The lowest [3,1]D level of four electrons on a many-valley donor of charge 15, from its neighbours in Z

In an isotropic effective-mass model, four electrons with spin and valley labels are bound to a fixed charge Z = 15. In the continuum and in effective hartree, H = Σᵢ(pᵢ²/2 − 15/rᵢ) + Σᵢ<ⱼ 1/rᵢⱼ. The sector [3,1]D has an orbital function of Young symmetry [3,1] (three electrons can share an orbital, but not four), L = 2 and even parity, with multiplets at E₁ ≤ E₂ ≤ …. Separate calculations give lower bounds on E₁ for two other values of the attracting charge Z, and for each a trial state with kinetic energy at most T, ⟨Σ1/rᵢ⟩ at least A and repulsion at most B:
Z | E₁ ≥ | T | A | B
10 | −134.7798 | 134.7777 | 28.9034 | 19.4798
18 | −465.5633 | 465.5605 | 53.7922 | 37.1397
What do these prove about E₁ at Z = 15, with no new integrals?

Bounds are rounded outwards (lower ones down, upper ones up), with square roots rounded up and E₁/Z² down. Gaps come from the printed bounds.

E₁ is a minimum over states, so each row gives an upper bound T − 15A + B. Shrinking all lengths by s makes that s²T − s(15A − B), whose least value is −(15A − B)²/(4T).
From Z = 10: 15A − B = 414.0712, so E₁ ≤ −279.2935 as it stands, and E₁ ≤ −318.0328 at s ≈ 1.5361.
From Z = 18: 15A − B = 769.7433, so E₁ ≤ −304.1828 as it stands, and E₁ ≤ −318.1674 at s ≈ 0.8267.

Without repulsion the sector begins with 1s³3d at −350, so E₁ ≥ −(14/9)Z² ≥ −350. Gaps below are measured from −318.1674, relative to the 31.8326 between these two.

1. In lengths 1/Z, H/Z² has a unit attracting charge and a positive repulsion of strength 1/Z. So E₁/Z² can only rise as Z falls, and E₁ ≥ (5/6)² × (−465.5633) ≥ −323.3079, a gap of 16%.
2. A minimum of linear functions of Z is concave, and lies above its chords. As 15 = (3/8)·10 + (5/8)·18, E₁ ≥ (3/8)(−134.7798) + (5/8)(−465.5633) ≥ −341.5195, a gap of 73%. Even −(14/9)Z² alone would lose (14/9) × 5 × 3 = 23.3 to this chord, against the 23.4 lost here.
3. Likewise E₁/Z² is concave in 1/Z. As 1/15 = (1/4)/10 + (3/4)/18, E₁ ≥ 225[(1/4)(−1.3477980) + (3/4)(−1.4369238)] ≥ −318.2946, a gap of 0.40%.
4. By the dilation above, √(−E₁) is a maximum of the linear functions (ZA − B)/(2√T), so it's convex in Z. Then √(−E₁) ≤ (3/8) × 11.609471 + (5/8) × 21.576916, and E₁ ≥ −318.2344, a gap of 0.21%.
5. Its slope never exceeds the limit √(14/9), so Z = 10 alone gives √(−E₁) ≤ 11.609471 + 5 × 1.247220, and E₁ ≥ −318.4645, a gap of 0.93%.

Thus −318.2344 ≤ E₁ ≤ −318.1674, by step 4. Uncertified, an interpolation of separate variational energies at Z = 4, 6, 10 and 18 gives E₁ ≈ −318.1837, and step 4 with those energies as inputs gives −318.2316. So of the gap of 0.0670, about 0.0163 is in the borrowed trial state, 0.0479 in the chord and 0.0028 in the given lower bounds.